Raising a lower bound with T1 and T2 operators, a few at a time: 6 electrons in 5 orbitals of [CH₂=CHCH₂···H···H]⁻ with H1 1.32 Å from C2 and 1.01 Å from H10

The reacting complex [CH₂=CHCH₂···H···H]⁻, with H1 1.32 Å from C2 and 1.01 Å from H10, in a straight line. Bond lengths in Å: C2–H5 1.09. We keep 6 electrons in 5 localized RHF/6-31G* orbitals, and freeze the other 20. Filled in the mean field: 1 = σ(C2–H5), 2 = σ(H1–C2), 3 = σ(H1–H10). Empty: 4 = σ*(C2–H5), 5 = σ*(C2–H1–H10).

Let a_p and b_p remove an up and a down electron from orbital p, and E_pq = a_p†a_q + b_p†b_q. Then H = Σ h_pq E_pq + ½ Σ (pq|rs) (E_pq E_rs − δ_qr E_ps) is defined by these rounded integrals, with h_pq = h_qp and (pq|rs) = (qp|rs) = (rs|pq). Any others are set to zero. That can drop small repulsion integrals, apart from their mean field, which we add to h. With that and the rounding, this H is only a model of the active space. Energies are in millihartree.
h11 = −2322, h22 = −2287, h33 = −1723, h44 = −1492, h55 = −1466, h12 = −155, h13 = 20, h14 = −209, h15 = −57, h23 = −187, h24 = −55, h25 = −39, h34 = 6, h35 = 203, h45 = −25
(11|11) = 671, (11|22) = 411, (11|33) = 210, (11|44) = 625, (11|55) = 331, (22|22) = 598, (22|33) = 321, (22|44) = 434, (22|55) = 520, (33|33) = 554, (33|44) = 213, (33|55) = 472, (44|44) = 632, (44|55) = 348, (55|55) = 617
(12|12) = 23, (14|14) = 152, (15|15) = 10, (23|23) = 20, (24|24) = 25, (25|25) = 113, (35|35) = 100, (45|45) = 12
(11|12) = 22, (11|13) = −6, (11|14) = −8, (11|15) = 13, (11|23) = −12, (11|24) = 28, (11|25) = 82, (11|34) = −4, (11|35) = −54, (11|45) = 6, (22|12) = 30, (22|13) = −7, (22|14) = 95, (22|15) = 17, (22|23) = 21, (22|24) = 9, (22|25) = 35, (22|34) = −2, (22|35) = −98, (22|45) = 5, (33|12) = 11, (33|13) = −6, (33|14) = 23, (33|15) = 6, (33|23) = 30, (33|25) = −85, (33|34) = 4, (33|35) = 58, (33|45) = 8, (44|12) = 17, (44|13) = −5, (44|14) = 2, (44|15) = 11, (44|23) = −13, (44|24) = 19, (44|25) = 92, (44|34) = −3, (44|35) = −57, (55|12) = 22, (55|13) = −7, (55|14) = 70, (55|15) = 13, (55|23) = 51, (55|24) = 5, (55|25) = −73, (55|35) = −68, (55|45) = 6
(12|13) = −4, (12|14) = 9, (12|15) = 14, (12|23) = 2, (12|24) = 19, (12|25) = 3, (12|34) = −3, (12|35) = −5, (12|45) = 13, (13|14) = −2, (13|15) = −3, (13|24) = −3, (13|45) = −3, (14|15) = 3, (14|23) = −5, (14|24) = −3, (14|25) = 35, (14|35) = −17, (15|24) = 12, (15|34) = −2, (15|35) = −3, (15|45) = 10, (23|25) = −39, (23|35) = −25, (24|25) = 2, (24|34) = −4, (24|35) = −2, (24|45) = 16, (25|35) = 11, (25|45) = −3, (34|35) = 3, (34|45) = −3

E₀ is the lowest energy of this finite-basis H for 6 electrons with total spin 0. ⟨H⟩ is linear in the moments γ_pq = ⟨E_pq⟩ and Γ(pq|rs) = ⟨E_pq E_rs⟩ − δ_qr γ_ps, the spin-free one- and two-electron reduced density matrices (RDMs). As H is real, we can take the state to be real, with γ_pq = γ_qp and Γ(pq|rs) = Γ(rs|pq) = Γ(qp|sr). Minimizing ⟨H⟩ over all values of the moments that meet a chosen set of necessary conditions is a semidefinite program, and gives a lower bound (the variational 2-RDM method, or bootstrap).

Our operators are the excitations E_pq, the triplet excitations M_pq = √6 b_p†a_q, the singlet pairs S_pq = b_q a_p + b_p a_q, the triplet pairs T_pq = √6 a_q a_p, the hole pairs S† and T†, and c_p = √2 a_p and c†. The square roots only clear fractions. Averaging a state over all directions of its spin leaves γ and Γ unchanged, so we always do so, for trial states too. Then γ and Γ determine the averages of our operators' products, through ⟨a_p†a_q⟩ = γ_pq/2, ⟨a_p†b_r†b_s a_q⟩ = [2Γ(pq|rs) + Γ(ps|rq)]/6 and ⟨a_p†a_r†a_s a_q⟩ = [Γ(pq|rs) − Γ(ps|rq)]/6, and the same with a and b exchanged.

The N-representability conditions that we impose are:
- Sum rules, two for the number of electrons and one for the total spin: Σ γ_pp = 6, Σ_r Γ(pq|rr) = 5γ_pq and Σ_r Γ(pr|rq) = −γ_pq.
- The square O†O has ⟨O†O⟩ ≥ 0 for every real combination O of the operators in a chosen basis, so that their moment matrix ⟨A†B⟩ is positive semidefinite. It has a block for each type of operator, and the constant 1 counts as type E. Complete blocks give the P (S, T), Q (S†, T†) and G (E, M) conditions.

For a cubic operator O, the three-body terms cancel in the anticommutator {O†, O} = O†O + OO†, which we take as its square. So ⟨{O†, O}⟩ ≥ 0 is one more condition on the same moments (Erdahl). Cubic operators in the basis get blocks of their own, with entries ⟨{A†, B}⟩. The blocks Ec and Ma hold the products E_pq c_r (spin 1/2) and M_pq a_r (spin 3/2), and if complete they give the T2 condition. Sc and Ta hold S_pq c_r (spin 1/2) and T_pq a_r (spin 3/2), and give T1. Not all are independent, as S_pq c_r + S_qr c_p + S_rp c_q = 0. As in the T2′ condition, block Ec can also take linear operators L′ and L″, through ⟨(O + L′)†(O + L′) + (O + L″)(O + L″)†⟩ ≥ 0.

This H is small enough to diagonalize, so we do that first. To make a trial state, we take the main kets of the exact lowest state, and optimize and round their amplitudes. This trial state, which we don't normalize, gives an upper bound. In its kets, pq creates the singlet pair a_p†b_q† + a_q†b_p†, and pp creates a_p†b_p†.
ψ = 1000|11 22 33⟩ − 87|22 33 44⟩ − 61|11 33 55⟩ − 60|11 22 55⟩ − 14|11 33 44⟩ + 10|12 33 45⟩ − 9|14 25 33⟩ + 8|14 22 35⟩ − 6|11 25 33⟩ − 6|12 33 44⟩ + 6|33 44 55⟩ − 5|11 22 35⟩ + 5|22 44 55⟩ − 4|11 23 44⟩ − 3|13 22 45⟩ + 3|14 22 55⟩ − 3|22 33 55⟩ − 2|11 22 45⟩ − 2|11 24 33⟩ − 2|12 33 55⟩ − 2|13 22 55⟩ − 2|14 33 55⟩ + |11 24 35⟩ + |25 33 44⟩
Its energy is U ≈ −7188.086, and its correlation energy, counted from its first ket, is 29. The orbitals hold 1.98, 1.99, 1.99, 0.02 and 0.02 electrons. By the gap we mean U minus the lower bound, and by a gain or loss a rise or fall of the lower bound. We also use E₀ to judge our progress and decide when to stop.

We start with every linear and quadratic operator in the basis. The bound is then −7189.243.

At each step we look for single operators or small groups that would rule out the current minimizer, and shortlist them, mainly by cheap estimates that use ψ. We try each candidate by solving again, and keep the one that raises the bound most per operator. Those that we show or work through are picked afterwards: the winner, and a sample that favours large gains and violations. Choices are made before rounding, and ties or very near ties are broken arbitrarily. Gains, losses and computed bounds follow from the rounded gaps, so a very small gain or loss shows as zero. Moments, matrix entries, weights and other diagnostics are each rounded from unrounded values, so they can disagree in the last digits, or show as zero when small. Numbers are computed in floating point unless they are called proved. Proved bounds are rounded outwards, and the windows between them come from the printed numbers, as do percentages. By the minimizer we mean the optimal moments, taken near their analytic centre if they aren't unique.

In tables, O combines the new operators, and perhaps some already in the basis, so that its square has a negative average at the minimizer.

Steps 1 and 2, showing only what we keep:
step | gap | add | O | ⟨{O†, O}⟩ | in ψ | gain
1 | 1.157 | M12a4, M21a4, M22a5 | M22a5 − 0.5 M21a4 − 0.3 M12a4 | −0.0041 | 0.0013 | 0.381
2 | 0.776 | M13a4 | M21a4 − M22a5 + 0.3 M12a4 − 0.1 M13a4 | −0.00072 | 0.0012 | 0.045

The dual solution is a certificate: it writes ⟨H⟩ as the bound plus nonnegative terms, such as weighted squares. A term's slack is its value in ψ, so the slacks add up to the gap and show where the bound, or ψ, falls short. In a tight certificate, an operator's square can therefore have a large weight only if the operator nearly annihilates ψ. A certificate's split into squares isn't unique, so squares that we quote in different places can come from different splits. If a square averages to −v at the minimizer, forcing it up to zero should raise the bound by about kv²/2, where k is its stiffness. A new operator often gains more than that, since it allows other squares too. One extra solve gives the stiffness of every square: 1/k = gᵀ(∇²Φ)⁻¹g, where g is the gradient of that average with respect to the independent moments, and Φ = −μ Σ log det is the interior-point solver's barrier, summed over the blocks and scalar inequalities, at the central path's point with μ = gap/200.

Step 3. The gap is 0.731. We try 46 candidates, and show 9.
Slack in each block or other part of the certificate, leaving out any that rounds to zero: E 0.23, M 0.16, S 0.08, S† 0.08, T† 0.07, Ma 0.11.
Terms with most slack, taking at most one from each block: the square of M32 + 0.93 M23 − 0.63 M11 − 0.56 M55 + … with weight 40 has 0.11; the square of E25 − 0.86 E14 + 0.49 E44 − 0.78 + … with weight 198 has 0.11.
(a) The minimizer has Γ(12|54) = −0.0099 (−0.0084 in ψ; coefficient 26 in ⟨H⟩, counting every term with this moment). For A = M23a5, B = M32a5, C = M13a4 and D = M12a4,
⟨{A†, A}⟩ = 3γ22 − 2Γ(22|33) − 2Γ(22|55) − Γ(23|32) − Γ(25|52) + Γ(33|55) − Γ(35|53) = 0.0231
⟨{A†, B}⟩ = −3Γ(23|23) = −0.0222, ⟨{B†, B}⟩ = 3γ33 − 2Γ(22|33) + Γ(22|55) − Γ(23|32) − Γ(25|52) − 2Γ(33|55) − Γ(35|53) = 0.0217
⟨{A†, C}⟩ = −2Γ(12|54) − Γ(14|52) = 0.0113, ⟨{B†, C}⟩ = 0, ⟨{C†, C}⟩ = 3γ11 − 2Γ(11|33) − 2Γ(11|44) − Γ(13|31) − Γ(14|41) + Γ(33|44) − Γ(34|43) = 0.062
⟨{A†, D}⟩ = 0, ⟨{B†, D}⟩ = −2Γ(13|54) − Γ(14|53) = −0.008, ⟨{C†, D}⟩ = −2Γ(11|23) − Γ(12|31) + Γ(23|44) − Γ(24|43) = 0.003, ⟨{D†, D}⟩ = 3γ11 − 2Γ(11|22) − 2Γ(11|44) − Γ(12|21) − Γ(14|41) + Γ(22|44) − Γ(24|42) = 0.06
So O = A + B − 0.2C + 0.1D has ⟨{O†, O}⟩ = −0.0028, against 0.0024 in ψ.
Adding M23a5 and M32a5 would give the enlarged matrix the lowest eigenvalue −0.0024, whose eigenvector's square has stiffness 36000, which suggests a gain of 0.10. They gain 0.077, and separately they gain 0.008 and 0.009.
(b) The minimizer has Γ(22|55) = 0.0146 (0.0164 in ψ). For A = S55c2 and B = S33c2,
⟨{A†, A}⟩ = 8 − 4γ22 − 8γ55 + 4Γ(22|55) + 4Γ(55|55) = 0.0273
⟨{A†, B}⟩ = 4Γ(35|35) = −0.487, ⟨{B†, B}⟩ = 8 − 4γ22 − 8γ33 + 4Γ(22|33) + 4Γ(33|33) = 7.94
So O = A + 0.06B has ⟨{O†, O}⟩ = −0.0026, against 0.0023 in ψ.
Adding S33c2 and S55c2 would give eigenvalue −0.0025 and stiffness 8400, so we expect 0.026. They gain 0.032, though neither helps alone.
(c) The minimizer has Γ(44|55) = 0.007 (0.002 in ψ). For A = M51a4 and B = M21a4,
⟨{A†, A}⟩ = 3γ55 + Γ(11|44) − 2Γ(11|55) − Γ(14|41) − Γ(15|51) − 2Γ(44|55) − Γ(45|54) = 0.00029
⟨{A†, B}⟩ = 3γ25 − 2Γ(11|25) − Γ(12|51) − Γ(24|45) − 2Γ(25|44) = 0.00152, ⟨{B†, B}⟩ = 3γ22 − 2Γ(11|22) + Γ(11|44) − Γ(12|21) − Γ(14|41) − 2Γ(22|44) − Γ(24|42) = 0.0027
So O = A − 0.5B has ⟨{O†, O}⟩ = −0.00056, against 0.0020 in ψ.
Adding M51a4 would give eigenvalue −0.00086 and stiffness 39000, so we expect 0.014. It gains 0.035.
Gains from other candidates: E51c4 → 0.008; M11a2 → 0.005; M11a5 → 0.018; M31a3 → 0.001; M31a4 → 0.011; M32a5 → 0.009.
We keep M23a5 and M32a5. Since M32a5 puts an electron into the nearly full σ(H1–H10), and its adjoint puts an electron into the nearly full σ(H1–C2), both nearly annihilate ψ, and its square averages to only 0.024 there. The new certificate has M32a5 in the square of M21a4 + 0.85 M23a5 + 0.85 M32a5 + 0.3 M12a4 + …, with weight 20, and its cross terms with M32a5 supply −10 of the coefficient −34 of Γ(14|53) in ⟨H⟩.

Step 4. The gap is 0.654. We try 50 candidates, and show 10.
(a) The minimizer has Γ(35|35) = −0.1209 (−0.1189 in ψ; coefficient 100 in ⟨H⟩). For A = M32a5, B = M23a5 and C = M52a3,
⟨{A†, A}⟩ = 3γ33 − 2Γ(22|33) + Γ(22|55) − Γ(23|32) − Γ(25|52) − 2Γ(33|55) − Γ(35|53) = 0.0217
⟨{A†, B}⟩ = −3Γ(23|23) = −0.0213, ⟨{B†, B}⟩ = 3γ22 − 2Γ(22|33) − 2Γ(22|55) − Γ(23|32) − Γ(25|52) + Γ(33|55) − Γ(35|53) = 0.0235
⟨{A†, C}⟩ = −3Γ(35|35) = 0.363, ⟨{B†, C}⟩ = 3Γ(25|25) = −0.370, ⟨{C†, C}⟩ = 3γ55 + Γ(22|33) − 2Γ(22|55) − Γ(23|32) − Γ(25|52) − 2Γ(33|55) − Γ(35|53) = 5.95
So O = A − 0.7B − 0.1C has ⟨{O†, O}⟩ = −0.0019, against 0.0025 in ψ.
Adding M52a3 would give eigenvalue −0.0020 and stiffness 20000, so we expect 0.040. It gains 0.052.
(b) The minimizer has Γ(12|54) = −0.0096 (−0.0084 in ψ; coefficient 26 in ⟨H⟩) and Γ(25|52) = −0.0066 (−0.0071 in ψ; coefficient 113 in ⟨H⟩). For A = M22a5, B = M21a4, C = M12a4 and D = M42a4,
⟨{A†, A}⟩ = 3γ22 − 3Γ(22|22) − Γ(22|55) − 2Γ(25|52) = 0.00251
⟨{A†, B}⟩ = Γ(12|45) − Γ(15|42) = −0.00042, ⟨{B†, B}⟩ = 3γ22 − 2Γ(11|22) + Γ(11|44) − Γ(12|21) − Γ(14|41) − 2Γ(22|44) − Γ(24|42) = 0.00286
⟨{A†, C}⟩ = −2Γ(12|54) − Γ(14|52) = 0.01058, ⟨{B†, C}⟩ = −3Γ(12|12) = −0.00882, ⟨{C†, C}⟩ = 3γ11 − 2Γ(11|22) − 2Γ(11|44) − Γ(12|21) − Γ(14|41) + Γ(22|44) − Γ(24|42) = 0.0637
⟨{A†, D}⟩ = −2Γ(24|45) − Γ(25|44) = 0.00190, ⟨{B†, D}⟩ = −3Γ(12|42) = −0.00029, ⟨{C†, D}⟩ = 3γ14 − Γ(12|24) − 2Γ(14|22) − 3Γ(14|44) = 0.0021, ⟨{D†, D}⟩ = 3γ44 − Γ(22|44) − 2Γ(24|42) − 3Γ(44|44) = 0.0070
So O = A − 0.6B − 0.24C − 0.2D has ⟨{O†, O}⟩ = −0.00025, against 0.00093 in ψ.
Adding M42a4 would give eigenvalue −0.00030 and stiffness 82000, so we expect 0.004. It gains 0.009.
Gains from other candidates: E51c4 → 0.001; M31a5 and M33a4 → 0.049; M41a2 → 0.043; M51a4 → 0.025; M53a5 → 0.015; M54a5 → 0.007; S22c3 and S55c3 → 0.039; S33c2 and S55c2 → 0.042.
We keep M52a3, which takes two electrons from σ(H1–C2) and σ(H1–H10) and puts one into σ*(C2–H1–H10).

Step 5. The gap is 0.602. We try 50 candidates, and show 11.
(a) The minimizer has Γ(33|55) = 0.0169 (0.0176 in ψ) and Γ(25|25) = −0.1235 (−0.1210 in ψ; coefficient 113 in ⟨H⟩). For A = S55c3 and B = S22c3,
⟨{A†, A}⟩ = 8 − 4γ33 − 8γ55 + 4Γ(33|55) + 4Γ(55|55) = 0.03014
⟨{A†, B}⟩ = 4Γ(25|25) = −0.4941, ⟨{B†, B}⟩ = 8 − 8γ22 − 4γ33 + 4Γ(22|22) + 4Γ(22|33) = 7.93
So O = A + 0.06B has ⟨{O†, O}⟩ = −0.00060, against 0.00037 in ψ.
Adding S22c3 and S55c3 would give eigenvalue −0.00065 and stiffness 48000, so we expect 0.010. They gain 0.012, though neither helps alone.
(b) The minimizer has Γ(25|25) = −0.1235 (−0.1210 in ψ; coefficient 113 in ⟨H⟩). For A = M23a5, B = M32a5, C = M52a3 and D = M41a3,
⟨{A†, A}⟩ = 3γ22 − 2Γ(22|33) − 2Γ(22|55) − Γ(23|32) − Γ(25|52) + Γ(33|55) − Γ(35|53) = 0.02385
⟨{A†, B}⟩ = −3Γ(23|23) = −0.02190, ⟨{B†, B}⟩ = 3γ33 − 2Γ(22|33) + Γ(22|55) − Γ(23|32) − Γ(25|52) − 2Γ(33|55) − Γ(35|53) = 0.0228
⟨{A†, C}⟩ = 3Γ(25|25) = −0.3706, ⟨{B†, C}⟩ = −3Γ(35|35) = 0.3625, ⟨{C†, C}⟩ = 3γ55 + Γ(22|33) − 2Γ(22|55) − Γ(23|32) − Γ(25|52) − 2Γ(33|55) − Γ(35|53) = 5.949
⟨{A†, D}⟩ = Γ(14|25) + 2Γ(15|24) = −0.082, ⟨{B†, D}⟩ = 0, ⟨{C†, D}⟩ = −2Γ(12|54) − Γ(14|52) = 0.01, ⟨{D†, D}⟩ = 3γ44 + Γ(11|33) − 2Γ(11|44) − Γ(13|31) − Γ(14|41) − 2Γ(33|44) − Γ(34|43) = 5.92
So O = A − 0.5B + 0.09C + 0.01D has ⟨{O†, O}⟩ = −0.00073, against 0.00065 in ψ.
Adding M41a3 would give eigenvalue −0.0013 and stiffness 85000, so we expect 0.072. It gains 0.053.
Gains from other candidates: M22a4 → 0.005; M31a3 → 0.003; M31a5 → 0.015; M31a5 and M33a4 → 0.049; M32a3 → 0.002; M33a5 → 0.005; M34a5 → 0.002; M41a4 → 0.006; M51a3 → 0.001.
We keep M41a3, which takes two electrons from σ(C2–H5) and σ(H1–H10) and puts one into σ*(C2–H5).

Step 6. The gap is 0.549. We try 49 candidates.
As a check, we then solve for each operator not yet in block Ma, with these gains: M11a2 → 0.001; M11a3 → 0.003; M11a4 → 0.002; M11a5 → 0.009; M12a3 → 0.002; M12a5 → 0.015; M13a5 → 0.001; M14a5 → 0.002; M21a2 → 0.001; M21a3 → 0.001; M21a5 → 0.009; M22a3 → 0.002; M22a4 → 0.002; M23a4 → 0.012; M24a5 → 0.001; M31a2 → 0.001; M31a3 → 0.002; M31a4 → 0.033; M31a5 → 0.022; M32a3 → 0.002; M32a4 → 0.018; M33a4 → 0.012; M33a5 → 0.011; M34a5 → 0.001; M41a2 → 0.046; M41a4 → 0.003; M41a5 → 0.001; M42a3 → 0.012; M42a4 → 0.006; M42a5 → 0.001; M43a4 → 0.010; M43a5 → 0.001; M44a5 → 0.006; M51a2 → 0.007; M51a3 → 0.003; M51a4 → 0.017; M51a5 → 0.001; M52a4 → 0.002; M52a5 → 0.023; M53a4 → 0.001; M53a5 → 0.024; M54a5 → 0.014.
The best of these is also the best of our candidates. We keep M41a2, which takes two electrons from σ(C2–H5) and σ(H1–C2) and puts one into σ*(C2–H5). To see why M21a4 and M41a2 go together, note that M21a4|11 33 44⟩ = −M41a2|11 22 33⟩. These kets have amplitudes −14 and 1000 in ψ, so they cancel in M21a4 − 0.014 M41a2. Its square averages to 0.00023 in ψ, against 0.0014 for M21a4 alone. The new certificate has M41a2 in the square of M21a4 − 0.74 M22a5 + 0.68 M32a5 − 0.018 M41a2 + …, with weight 55, and its cross terms with M41a2 supply 5.8 of the coefficient 25 of Γ(24|24) in ⟨H⟩.

Step 7. The gap is 0.503. We try 48 candidates, and show 7.
Slack by part: E 0.18, M 0.05, S 0.05, S† 0.04, T† 0.04, Ma 0.14.
add | lowest eigenvector of the enlarged matrix | eigenvalue −v | eigenvector's square in ψ | k | kv²/2 | gain
M11a4 | 0.6 M32a5 + 0.5 M21a4 − 0.5 M22a5 − 0.3 M11a4 + … | −0.00012 | 0.00046 | 130000 | 0.001 | 0.003
M31a5 | 0.9 M32a5 + 0.4 M21a4 − 0.2 M13a4 + 0.08 M31a5 + … | −0.00046 | 0.0010 | 170000 | 0.018 | 0.027
M31a5, M33a4 | 0.8 M33a4 − 0.4 M32a5 − 0.4 M23a5 − 0.1 M31a5 + … | −0.0017 | 0.00045 | 20000 | 0.029 | 0.049
M33a4 | 0.7 M23a5 − 0.6 M33a4 − 0.2 M21a4 + 0.2 M22a5 + … | −0.00084 | 0.00074 | 20000 | 0.007 | 0.014
M51a4 | 0.8 M21a4 − 0.4 M51a4 − 0.3 M22a5 + 0.3 M32a5 + … | −0.00036 | 0.00045 | 120000 | 0.008 | 0.020
M53a5 | 0.8 M23a5 + 0.4 M53a5 + 0.2 M22a5 + 0.2 M32a5 + … | −0.00077 | 0.00054 | 94000 | 0.028 | 0.033
S22c3, S55c3 | S55c3 + 0.06 S22c3 | −0.00048 | 0.00037 | 61000 | 0.007 | 0.008
We keep M53a5, which takes two electrons from σ(H1–H10) and σ*(C2–H1–H10) and puts one into σ*(C2–H1–H10).

Step 8. The gap is 0.470. We try 47 candidates, and show 9.
Terms with most slack: the square of M22a5 − 0.63 M21a4 − 0.37 M23a5 + 0.27 M32a5 + … with weight 92 has 0.10; the square of E14 − 0.43 E25 − 0.21 E11 − 0.21 E44 + … with weight 363 has 0.09.
(a) The minimizer has Γ(12|54) = −0.0099 (−0.0084 in ψ; coefficient 26 in ⟨H⟩) and Γ(33|44) = 0.0348 (0.0336 in ψ). For A = M22a5, B = M21a4, C = M31a4 and D = M12a4,
⟨{A†, A}⟩ = 3γ22 − 3Γ(22|22) − Γ(22|55) − 2Γ(25|52) = 0.00235
⟨{A†, B}⟩ = Γ(12|45) − Γ(15|42) = −0.00080, ⟨{B†, B}⟩ = 3γ22 − 2Γ(11|22) + Γ(11|44) − Γ(12|21) − Γ(14|41) − 2Γ(22|44) − Γ(24|42) = 0.00187
⟨{A†, C}⟩ = 0, ⟨{B†, C}⟩ = 3γ23 − 2Γ(11|23) − Γ(12|31) − 2Γ(23|44) − Γ(24|43) = 0.00028, ⟨{C†, C}⟩ = 3γ33 − 2Γ(11|33) + Γ(11|44) − Γ(13|31) − Γ(14|41) − 2Γ(33|44) − Γ(34|43) = 0.00135
⟨{A†, D}⟩ = −2Γ(12|54) − Γ(14|52) = 0.01135, ⟨{B†, D}⟩ = −3Γ(12|12) = −0.00747, ⟨{C†, D}⟩ = −3Γ(12|13) = 0.00249, ⟨{D†, D}⟩ = 3γ11 − 2Γ(11|22) − 2Γ(11|44) − Γ(12|21) − Γ(14|41) + Γ(22|44) − Γ(24|42) = 0.0648
So O = A − 0.7B + 0.6C − 0.3D has ⟨{O†, O}⟩ = −0.00037, against 0.00076 in ψ.
Adding M31a4 would give eigenvalue −0.00048 and stiffness 120000, so we expect 0.014. It gains 0.028.
(b) The minimizer has Γ(11|24) = −0.020 (−0.008 in ψ; coefficient 56 in ⟨H⟩) and Γ(12|41) = 0.010 (0.004 in ψ; coefficient 18 in ⟨H⟩). For A = M21a2, B = M21a4 and C = M41a2,
⟨{A†, A}⟩ = 3γ22 − Γ(11|22) − 2Γ(12|21) − 3Γ(22|22) = 0.0004
⟨{A†, B}⟩ = Γ(11|24) − Γ(12|41) − 3Γ(22|24) = −0.0008, ⟨{B†, B}⟩ = 3γ22 − 2Γ(11|22) + Γ(11|44) − Γ(12|21) − Γ(14|41) − 2Γ(22|44) − Γ(24|42) = 0.0019
⟨{A†, C}⟩ = 3γ24 − 2Γ(11|24) − Γ(12|41) − 3Γ(22|24) = 0.029, ⟨{B†, C}⟩ = −3Γ(24|24) = 0.089, ⟨{C†, C}⟩ = 3γ44 + Γ(11|22) − 2Γ(11|44) − Γ(12|21) − Γ(14|41) − 2Γ(22|44) − Γ(24|42) = 5.92
So O = A + 0.9B − 0.02C has ⟨{O†, O}⟩ = −0.0015, against 0.0016 in ψ.
Adding M21a2 would give eigenvalue −0.00089 and stiffness 6300, so we expect 0.002. It gains 0.002.
Gains from other candidates: M12a5 → 0.012; M31a5 → 0.024; M32a4 → 0.019; M43a4 → 0.002; M51a2 → 0.009; M54a5 → 0.018; S22c3 and S55c3 → 0.012.
We keep M31a4, which takes two electrons from σ(C2–H5) and σ*(C2–H5) and puts one into σ(H1–H10). Since M31a4 puts an electron into the nearly full σ(H1–H10), and its adjoint puts an electron into the nearly full σ(C2–H5), both nearly annihilate ψ, and its square averages to only 0.0008 there. The new certificate has M31a4 in the square of M22a5 − 0.71 M21a4 + 0.56 M32a5 + 0.4 M31a4 + …, with weight 54, and its cross terms with M31a4 supply −93 of the coefficient −374 of γ23 in ⟨H⟩.

Step 9. The gap is 0.442. We try 45 candidates, and show 10.
add | eigenvector | −v | in ψ | k | kv²/2 | gain
M11a5 | 0.7 M11a5 + 0.4 M31a4 + 0.3 M32a5 + 0.2 M22a5 + … | −0.0010 | 0.00022 | 10000 | 0.005 | 0.006
M21a2 | 0.7 M21a2 + 0.7 M21a4 − 0.06 M22a5 − 0.05 M32a5 + … | −0.0010 | 0.00082 | 5800 | 0.003 | 0.002
M21a2, M41a4 | 0.7 M21a4 + 0.6 M21a2 − 0.4 M41a4 − 0.1 M22a5 + … | −0.0018 | 0.00035 | 3900 | 0.006 | 0.010
M24a5 | 0.7 M22a5 − 0.5 M21a4 − 0.4 M23a5 − 0.005 M24a5 + … | −0.00015 | 0.00042 | 110000 | 0.001 | 0.003
M31a5 | 0.9 M32a5 + 0.4 M21a4 − 0.2 M13a4 + 0.08 M31a5 + … | −0.00042 | 0.00082 | 180000 | 0.016 | 0.024
M32a4 | 0.6 M21a4 − 0.5 M22a5 + 0.5 M23a5 − 0.1 M32a4 + … | −0.00030 | 0.00027 | 230000 | 0.010 | 0.021
M33a5 | 0.6 M23a5 − 0.5 M22a5 + 0.5 M33a5 + 0.3 M21a4 + … | −0.00027 | 0.00020 | 86000 | 0.003 | 0.005
M52a4 | 0.7 M22a5 − 0.6 M21a4 − 0.2 M23a5 + 0.04 M52a4 + … | −0.000090 | 0.00033 | 450000 | 0.002 | 0.005
M53a4 | 0.8 M32a5 + 0.3 M23a5 + 0.3 M31a4 + 0.03 M53a4 + … | −0.000061 | 0.00079 | 630000 | 0.001 | 0.002
S22c3, S55c3 | S55c3 + 0.06 S22c3 | −0.00050 | 0.00037 | 69000 | 0.009 | 0.009
We keep M31a5, which takes two electrons from σ(C2–H5) and σ*(C2–H1–H10) and puts one into σ(H1–H10).

Step 10. The gap is 0.418. We try 44 candidates, and show 10.
(a) The minimizer has Γ(33|55) = 0.0170 (0.0176 in ψ). For A = S55c3 and B = S22c3,
⟨{A†, A}⟩ = 8 − 4γ33 − 8γ55 + 4Γ(33|55) + 4Γ(55|55) = 0.02952
⟨{A†, B}⟩ = 4Γ(25|25) = −0.4886, ⟨{B†, B}⟩ = 8 − 8γ22 − 4γ33 + 4Γ(22|22) + 4Γ(22|33) = 7.93
So O = A + 0.06B has ⟨{O†, O}⟩ = −0.00056, against 0.00037 in ψ.
Adding S22c3 and S55c3 would give eigenvalue −0.00059 and stiffness 65000, so we expect 0.011. They gain 0.010, though neither helps alone.
(b) The minimizer has Γ(33|44) = 0.0345 (0.0336 in ψ) and Γ(23|54) = 0.0009 (0.0001 in ψ; coefficient 0 in ⟨H⟩). For A = M33a4, B = M23a5, C = M32a5 and D = M31a5,
⟨{A†, A}⟩ = 3γ33 − 3Γ(33|33) − Γ(33|44) − 2Γ(34|43) = 0.00104
⟨{A†, B}⟩ = −2Γ(23|45) − Γ(25|43) = −0.0003, ⟨{B†, B}⟩ = 3γ22 − 2Γ(22|33) − 2Γ(22|55) − Γ(23|32) − Γ(25|52) + Γ(33|55) − Γ(35|53) = 0.0238
⟨{A†, C}⟩ = Γ(23|54) − Γ(24|53) = 0.0015, ⟨{B†, C}⟩ = −3Γ(23|23) = −0.0222, ⟨{C†, C}⟩ = 3γ33 − 2Γ(22|33) + Γ(22|55) − Γ(23|32) − Γ(25|52) − 2Γ(33|55) − Γ(35|53) = 0.0233
⟨{A†, D}⟩ = Γ(13|54) − Γ(14|53) = 0.0089, ⟨{B†, D}⟩ = −3Γ(13|23) = 0.0004, ⟨{C†, D}⟩ = −2Γ(12|33) + Γ(12|55) − Γ(13|32) − Γ(15|52) = −0.0041, ⟨{D†, D}⟩ = 3γ33 − 2Γ(11|33) + Γ(11|55) − Γ(13|31) − Γ(15|51) − 2Γ(33|55) − Γ(35|53) = 0.069
So O = A − 0.4B − 0.4C − 0.15D has ⟨{O†, O}⟩ = −0.0010, against 0.00056 in ψ.
Adding M33a4 would give eigenvalue −0.0014 and stiffness 15000, so we expect 0.015. It gains 0.022.
Gains from other candidates: M11a3 → 0.002; M21a2 → 0.002; M23a4 → 0.007; M31a3 → 0.004; M32a4 → 0.015; M41a4 → 0.012; M51a3 → 0.013; M51a4 → 0.011.
We keep M33a4, which takes two electrons from σ(H1–H10) and σ*(C2–H5) and puts one into σ(H1–H10). The new certificate has M33a4 in the square of M23a5 + 0.81 M32a5 − 0.61 M33a4 + 0.11 M31a5 + …, with weight 20, and its cross terms with M33a4 supply −2.8 of the coefficient −6 of Γ(13|54) in ⟨H⟩.

Step 11. The gap is 0.396. We try 43 candidates, and show 11.
(a) The minimizer has Γ(33|44) = 0.0345 (0.0336 in ψ). For A = M33a4, B = M31a5, C = M32a4 and D = M32a5,
⟨{A†, A}⟩ = 3γ33 − 3Γ(33|33) − Γ(33|44) − 2Γ(34|43) = 0.001425
⟨{A†, B}⟩ = Γ(13|54) − Γ(14|53) = 0.009112, ⟨{B†, B}⟩ = 3γ33 − 2Γ(11|33) + Γ(11|55) − Γ(13|31) − Γ(15|51) − 2Γ(33|55) − Γ(35|53) = 0.0683
⟨{A†, C}⟩ = −3Γ(23|33) + Γ(23|44) − Γ(24|43) = −0.00067, ⟨{B†, C}⟩ = Γ(12|54) − Γ(14|52) = −0.01783, ⟨{C†, C}⟩ = 3γ33 − 2Γ(22|33) + Γ(22|44) − Γ(23|32) − Γ(24|42) − 2Γ(33|44) − Γ(34|43) = 0.0235
⟨{A†, D}⟩ = Γ(23|54) − Γ(24|53) = 0.00093, ⟨{B†, D}⟩ = −2Γ(12|33) + Γ(12|55) − Γ(13|32) − Γ(15|52) = −0.0044, ⟨{C†, D}⟩ = Γ(22|45) − Γ(24|52) − 2Γ(33|45) − Γ(34|53) = 0.0016, ⟨{D†, D}⟩ = 3γ33 − 2Γ(22|33) + Γ(22|55) − Γ(23|32) − Γ(25|52) − 2Γ(33|55) − Γ(35|53) = 0.0234
So O = A − 0.16B − 0.1C − 0.06D has ⟨{O†, O}⟩ = −0.000037, against 0.00036 in ψ.
Adding M32a4 would give eigenvalue −0.00036 and stiffness 79000, so we expect 0.005. It gains 0.018.
(b) The minimizer has Γ(33|55) = 0.0172 (0.0176 in ψ) and Γ(25|25) = −0.1221 (−0.1210 in ψ; coefficient 113 in ⟨H⟩). For A = S55c3 and B = S22c3,
⟨{A†, A}⟩ = 8 − 4γ33 − 8γ55 + 4Γ(33|55) + 4Γ(55|55) = 0.02951
⟨{A†, B}⟩ = 4Γ(25|25) = −0.4885, ⟨{B†, B}⟩ = 8 − 8γ22 − 4γ33 + 4Γ(22|22) + 4Γ(22|33) = 7.93
So O = A + 0.06B has ⟨{O†, O}⟩ = −0.00056, against 0.00037 in ψ.
Adding S22c3 and S55c3 would give eigenvalue −0.00058 and stiffness 68000, so we expect 0.011. They gain 0.010, though neither helps alone.
Gains from other candidates: M11a3 → 0.002; M11a5 → 0.013; M12a3 → 0.002; M21a2 → 0.004; M21a5 → 0.009; M33a5 → 0.010; M51a2 → 0.003; M51a4 → 0.008; M53a4 → 0.004.
We keep M32a4, which takes two electrons from σ(H1–C2) and σ*(C2–H5) and puts one into σ(H1–H10).

Step 12. The gap is 0.378. We try 43 candidates, and show 14.
(a) The minimizer has Γ(33|55) = 0.01732 (0.01760 in ψ) and Γ(25|25) = −0.1221 (−0.1210 in ψ; coefficient 113 in ⟨H⟩). For A = S55c3 and B = S22c3,
⟨{A†, A}⟩ = 8 − 4γ33 − 8γ55 + 4Γ(33|55) + 4Γ(55|55) = 0.02961
⟨{A†, B}⟩ = 4Γ(25|25) = −0.4883, ⟨{B†, B}⟩ = 8 − 8γ22 − 4γ33 + 4Γ(22|22) + 4Γ(22|33) = 7.93
So O = A + 0.06B has ⟨{O†, O}⟩ = −0.00044, against 0.00037 in ψ.
Adding S22c3 and S55c3 would give eigenvalue −0.00046 and stiffness 75000, so we expect 0.008. They gain 0.008, though neither helps alone.
(b) The minimizer has Γ(22|55) = 0.0154 (0.0164 in ψ) and Γ(24|42) = −0.0161 (−0.0165 in ψ; coefficient 25 in ⟨H⟩). For A = M22a4, B = M54a5, C = M21a5 and D = M23a4,
⟨{A†, A}⟩ = 3γ22 − 3Γ(22|22) − Γ(22|44) − 2Γ(24|42) = 0.00439
⟨{A†, B}⟩ = Γ(22|55) + 2Γ(25|52) = 0.00164, ⟨{B†, B}⟩ = 3γ55 − Γ(44|55) − 2Γ(45|54) − 3Γ(55|55) = 0.0008
⟨{A†, C}⟩ = Γ(12|54) − Γ(14|52) = −0.0179, ⟨{B†, C}⟩ = −Γ(12|54) − 2Γ(14|52) = −0.0073, ⟨{C†, C}⟩ = 3γ22 − 2Γ(11|22) + Γ(11|55) − Γ(12|21) − Γ(15|51) − 2Γ(22|55) − Γ(25|52) = 0.0667
⟨{A†, D}⟩ = −3Γ(22|23) + Γ(23|44) − Γ(24|43) = −0.0004, ⟨{B†, D}⟩ = Γ(23|55) + 2Γ(25|53) = −0.0008, ⟨{C†, D}⟩ = Γ(13|54) − Γ(14|53) = 0.009, ⟨{D†, D}⟩ = 3γ22 − 2Γ(22|33) − 2Γ(22|44) − Γ(23|32) − Γ(24|42) + Γ(33|44) − Γ(34|43) = 0.026
So O = A + 0.5B + 0.3C − 0.1D has ⟨{O†, O}⟩ = −0.00082, against 0.0013 in ψ.
Adding M21a5, M22a4, M23a4 and M54a5 would give eigenvalue −0.0020 and stiffness 13000, so we expect 0.026. They gain 0.062.
Gains from other candidates: M11a4 → 0.002; M11a5 → 0.014; M12a5 → 0.006; M21a5, M23a4 and M54a5 → 0.045; M33a5 → 0.012; M34a5 → 0.010; M41a4 → 0.012; M44a5 → 0.007; M51a3 → 0.007; M51a4 → 0.011; M52a4 → 0.007; M54a5 → 0.003.
We keep M21a5, M22a4, M23a4 and M54a5. The new certificate has M21a5 in the square of M22a5 + 0.65 M22a4 − 0.51 M21a4 + 0.31 M21a5 + …, with weight 30, and its cross terms with M21a5 supply 18 of the coefficient 44 of Γ(12|55) in ⟨H⟩.

Step 13. The gap is 0.316. We try 38 candidates, and show 10.
Slack by part: E 0.134, M 0.016, S 0.047, S† 0.027, T† 0.019, Ma 0.073.
add | eigenvector | −v | in ψ | k | kv²/2 | gain
M11a5 | 0.7 M11a5 − 0.4 M23a5 + 0.3 M31a4 + 0.3 M22a5 + … | −0.00037 | 0.00013 | 120000 | 0.008 | 0.021
M22a3 | 0.4 M33a4 − 0.4 M22a4 + 0.4 M23a5 − 0.3 M22a3 + … | −0.00016 | 0.00053 | 43000 | 0.001 | 0.002
M41a4 | 0.7 M22a4 − 0.5 M41a4 + 0.3 M54a5 + 0.2 M21a5 + … | −0.0010 | 0.00033 | 13000 | 0.007 | 0.016
M41a5, M44a5, M52a5 | 0.7 M44a5 − 0.5 M52a5 − 0.3 M22a5 + 0.2 M53a5 + … | −0.0017 | 0.00022 | 10000 | 0.014 | 0.033
M44a5, M52a5 | 0.8 M44a5 − 0.4 M52a5 − 0.3 M22a5 + 0.2 M53a5 + … | −0.0014 | 0.00040 | 12000 | 0.012 | 0.028
M51a2 | 0.6 M22a5 − 0.5 M22a4 − 0.3 M21a4 − 0.01 M51a2 + … | −0.00032 | 0.00028 | 380000 | 0.019 | 0.021
M51a4 | 0.6 M21a4 − 0.6 M51a4 − 0.4 M54a5 − 0.1 M22a5 + … | −0.00072 | 0.00065 | 34000 | 0.009 | 0.022
M52a4 | 0.7 M22a4 + 0.5 M54a5 + 0.3 M21a5 − 0.1 M52a4 + … | −0.00064 | 0.00058 | 83000 | 0.017 | 0.025
M52a5 | 0.7 M22a5 − 0.4 M21a4 − 0.3 M22a4 + 0.3 M52a5 + … | −0.00020 | 0.00058 | 76000 | 0.002 | 0.009
S22c3, S55c3 | S55c3 + 0.06 S22c3 | −0.00030 | 0.00037 | 110000 | 0.005 | 0.006
We keep M52a4, which takes two electrons from σ(H1–C2) and σ*(C2–H5) and puts one into σ*(C2–H1–H10).

Step 14. The gap is 0.291. We try 36 candidates, and show 11.
(a) The minimizer has Γ(12|54) = −0.0091 (−0.0084 in ψ; coefficient 26 in ⟨H⟩). For A = M22a5, B = M22a4, C = M12a4 and D = M51a2,
⟨{A†, A}⟩ = 3γ22 − 3Γ(22|22) − Γ(22|55) − 2Γ(25|52) = 0.001750
⟨{A†, B}⟩ = −Γ(22|45) − 2Γ(24|52) = 0.00019, ⟨{B†, B}⟩ = 3γ22 − 3Γ(22|22) − Γ(22|44) − 2Γ(24|42) = 0.00515
⟨{A†, C}⟩ = −2Γ(12|54) − Γ(14|52) = 0.00996, ⟨{B†, C}⟩ = 3γ12 − 3Γ(12|22) − 2Γ(12|44) − Γ(14|42) = −0.00216, ⟨{C†, C}⟩ = 3γ11 − 2Γ(11|22) − 2Γ(11|44) − Γ(12|21) − Γ(14|41) + Γ(22|44) − Γ(24|42) = 0.0672
⟨{A†, D}⟩ = 3Γ(15|25) = 0.0188, ⟨{B†, D}⟩ = 2Γ(14|25) + Γ(15|24) = −0.119, ⟨{C†, D}⟩ = 3Γ(14|15) = −0.004, ⟨{D†, D}⟩ = 3γ55 + Γ(11|22) − 2Γ(11|55) − Γ(12|21) − Γ(15|51) − 2Γ(22|55) − Γ(25|52) = 5.90
So O = A − 0.3B − 0.16C − 0.01D has ⟨{O†, O}⟩ = −0.000088, against 0.00026 in ψ.
Adding M51a2 would give eigenvalue −0.00035 and stiffness 420000, so we expect 0.026. It gains 0.027.
(b) The minimizer has Γ(12|24) = −0.0027 (0.0002 in ψ; coefficient 38 in ⟨H⟩). For A = M22a4, B = M41a4 and C = M21a5,
⟨{A†, A}⟩ = 3γ22 − 3Γ(22|22) − Γ(22|44) − 2Γ(24|42) = 0.00515
⟨{A†, B}⟩ = −2Γ(12|24) − Γ(14|22) = 0.00129, ⟨{B†, B}⟩ = 3γ44 − Γ(11|44) − 2Γ(14|41) − 3Γ(44|44) = 0.0018
⟨{A†, C}⟩ = Γ(12|54) − Γ(14|52) = −0.0173, ⟨{B†, C}⟩ = −2Γ(24|45) − Γ(25|44) = 0.0013, ⟨{C†, C}⟩ = 3γ22 − 2Γ(11|22) + Γ(11|55) − Γ(12|21) − Γ(15|51) − 2Γ(22|55) − Γ(25|52) = 0.0679
So O = A − 0.7B + 0.3C has ⟨{O†, O}⟩ = −0.00059, against 0.0011 in ψ.
Adding M41a4 would give eigenvalue −0.0010 and stiffness 14000, so we expect 0.007. It gains 0.022.
Gains from other candidates: M11a4, M21a2 and M41a4 → 0.031; M11a5 → 0.018; M21a2 → 0.015; M34a5 → 0.006; M42a3 → 0.010; M43a4 → 0.002; M43a5 → 0.004; M51a4 → 0.024; S22c3 and S55c3 → 0.006.
We keep M51a2, which takes two electrons from σ(C2–H5) and σ(H1–C2) and puts one into σ*(C2–H1–H10).

Step 15. The gap is 0.264. We try 35 candidates, and show 6.
Terms with most slack: the square of E14 − 0.29 E11 − 0.28 E25 + 0.36 + … with weight 336 has 0.08; the square of S55 + 0.06 S22 + 0.06 S33 + 0.05 S14 + … with weight 75 has 0.027; the square of M21a4 − 0.91 M22a5 + 0.8 M22a4 + 0.63 M54a5 + … with weight 35 has 0.020.
add | eigenvector | −v | in ψ | k | kv²/2 | gain
M12a5 | 0.6 M22a4 − 0.6 M12a5 + 0.4 M54a5 − 0.2 M33a4 + … | −0.00032 | 0.00035 | 14000 | 0.001 | 0.001
M21a2 | 0.7 M21a2 + 0.5 M22a4 + 0.5 M21a4 − 0.1 M22a5 + … | −0.0014 | 0.00018 | 16000 | 0.016 | 0.013
M22a3 | 0.9 M23a5 + 0.3 M53a5 + 0.2 M33a4 − 0.2 M22a3 + … | −0.000088 | 0.00019 | 280000 | 0.001 | 0.003
M41a4 | 0.7 M41a4 − 0.6 M22a4 − 0.2 M54a5 − 0.2 M21a4 + … | −0.0011 | 0.00012 | 14000 | 0.008 | 0.022
M51a4 | 0.6 M51a4 − 0.5 M21a4 + 0.5 M54a5 + 0.2 M22a4 + … | −0.0010 | 0.00054 | 19000 | 0.010 | 0.025
S22c3, S55c3 | S55c3 + 0.06 S22c3 | −0.00034 | 0.00037 | 140000 | 0.008 | 0.007
We keep M51a4, which takes two electrons from σ(C2–H5) and σ*(C2–H5) and puts one into σ*(C2–H1–H10). The new certificate has M51a4 in the square of M21a4 − 0.59 M22a5 + 0.33 M32a5 − 0.25 M51a4 + …, with weight 103, and its cross terms with M51a4 supply 103 of the coefficient 164 of Γ(11|25) in ⟨H⟩.

Step 16. The gap is 0.239. We try 33 candidates, and show 7.
add | eigenvector | −v | in ψ | k | kv²/2 | gain
M11a2 | 0.6 M21a4 + 0.4 M22a5 − 0.4 M11a2 + 0.4 M54a5 + … | −0.00022 | 0.00027 | 54000 | 0.001 | 0.004
M21a2 | 0.7 M21a2 + 0.4 M21a4 + 0.4 M22a4 + 0.2 M31a4 + … | −0.0012 | 0.00016 | 15000 | 0.011 | 0.013
M41a4 | 0.7 M41a4 − 0.5 M22a4 − 0.4 M21a4 + 0.2 M51a4 + … | −0.0010 | 0.00014 | 15000 | 0.008 | 0.018
M41a5 | 0.7 M21a4 − 0.6 M51a4 + 0.3 M22a5 − 0.07 M41a5 + … | −0.00036 | 0.00042 | 260000 | 0.017 | 0.021
M42a5 | 0.6 M22a4 + 0.6 M54a5 + 0.2 M21a5 − 0.2 M42a5 + … | −0.00067 | 0.00091 | 33000 | 0.007 | 0.018
M44a5 | 0.8 M44a5 − 0.4 M31a4 − 0.3 M22a5 + 0.2 M23a5 + … | −0.00052 | 0.000093 | 31000 | 0.004 | 0.015
S22c3, S55c3 | S55c3 + 0.06 S22c3 | −0.00034 | 0.00037 | 160000 | 0.009 | 0.008
We keep M41a5, which takes two electrons from σ(C2–H5) and σ*(C2–H1–H10) and puts one into σ*(C2–H5).

Steps 17 to 29, showing only what we keep:
step | gap | add | O | ⟨{O†, O}⟩ | in ψ | gain
17 | 0.218 | M24a5 | M54a5 + 0.6 M22a4 + 0.23 M21a5 − 0.1 M31a5 + 0.013 M24a5 + 0.006 M51a2 | −0.00016 | 0.00041 | 0.021
18 | 0.197 | M41a4 | M21a4 − M41a4 + 0.1 M52a4 − 0.02 M41a2 | −0.00073 | 0.00057 | 0.013
19 | 0.184 | M11a5 | M22a5 + 0.7 M11a5 + 0.6 M31a4 − 0.1 M13a4 | −0.00040 | 0.00023 | 0.019
20 | 0.165 | M34a5 | (no short one found with round coefficients and a sizeable violation) | – | – | 0.007
21 | 0.158 | M14a5 | (no short one found with round coefficients and a sizeable violation) | – | – | 0.005
22 | 0.153 | M42a4 | M51a4 − 0.4 M42a4 − 0.07 M52a4 + 0.05 M41a5 − 0.01 M14a5 − 0.006 M24a5 | −0.00012 | 0.00036 | 0.009
23 | 0.144 | M43a4 | (no short one found with round coefficients and a sizeable violation) | – | – | 0.006
24 | 0.138 | M51a3 | (no short one found with round coefficients and a sizeable violation) | – | – | 0.006
25 | 0.132 | M12a5 | (no short one found with round coefficients and a sizeable violation) | – | – | 0.004
26 | 0.128 | M51a5, M53a4 | (no short one found with round coefficients and a sizeable violation) | – | – | 0.008
27 | 0.120 | M32a3 | (no short one found with round coefficients and a sizeable violation) | – | – | 0.004
28 | 0.116 | S22c3, S25c3, S44c3, S55c3 | S55c3 − 0.1 S25c3 + 0.06 S22c3 − 0.03 S44c3 | −0.00028 | 0.00026 | 0.010
29 | 0.106 | S12c3 | S55c3 − 0.1 S25c3 + 0.06 S22c3 − 0.02 S44c3 − 0.005 S12c3 | −0.000077 | 0.00021 | 0.004

With 39 operators added, the bound is −7188.188 and the gap is 0.102. We stop here, because little is left to gain in this way.

To judge what completing one block would gain, we can add up kv²/2 over the negative eigenvectors that it would have at the last minimizer:
block | lowest eigenvalue | Σ kv²/2 | gain
Ec | −0.00064 | 0.052 | 0.071
Ma | −0.00023 | 0.004 | 0.011
Sc | −0.00026 | 0.019 | 0.018
Ta | 0 | 0 | 0.000
Completing every cubic block would leave a gap of 0.030.

The sum-of-squares certificate for the conditions that we chose, rounded to rational numbers and verified in exact arithmetic, proves E₀ ≥ −7188.189. These are some of its main squares:
weight | operator | slack
136 | M54a5 + 0.43 M22a5 + 0.27 M23a5 − 0.2 M33a4 + … | 0.003
119 | M21a4 − 0.42 M22a5 + 0.39 M32a5 + 0.39 M11a5 + … | 0.008
109 | M22a4 + 0.44 M33a4 − 0.4 M22a5 − 0.38 M51a5 + … | 0.003
86 | M23a5 − 0.4 M31a4 − 0.31 M33a4 + 0.3 M51a4 + … | 0.002
65 | M31a4 + 0.8 M32a5 + 0.28 M12a5 − 0.2 M32a3 + … | 0.004
54 | S55c3 − 0.12 S25c3 + 0.06 S22c3 + … | 0.011
Note that S55c3|11 33 55⟩ = S22c3|11 22 33⟩. These kets have amplitudes −61 and 1000 in ψ, so they cancel in S55c3 + 0.061 S22c3. Its square averages to 0.00036 in ψ, against 0.030 for S55c3 alone.

With the trial state, we have proved −7188.189 ≤ E₀ ≤ −7188.086, a window of 0.103, or 0.36% of ψ's correlation energy. Our earlier diagonalization gave E₀ ≈ −7188.116, so the lower bound is off by 0.073 and the upper by 0.030.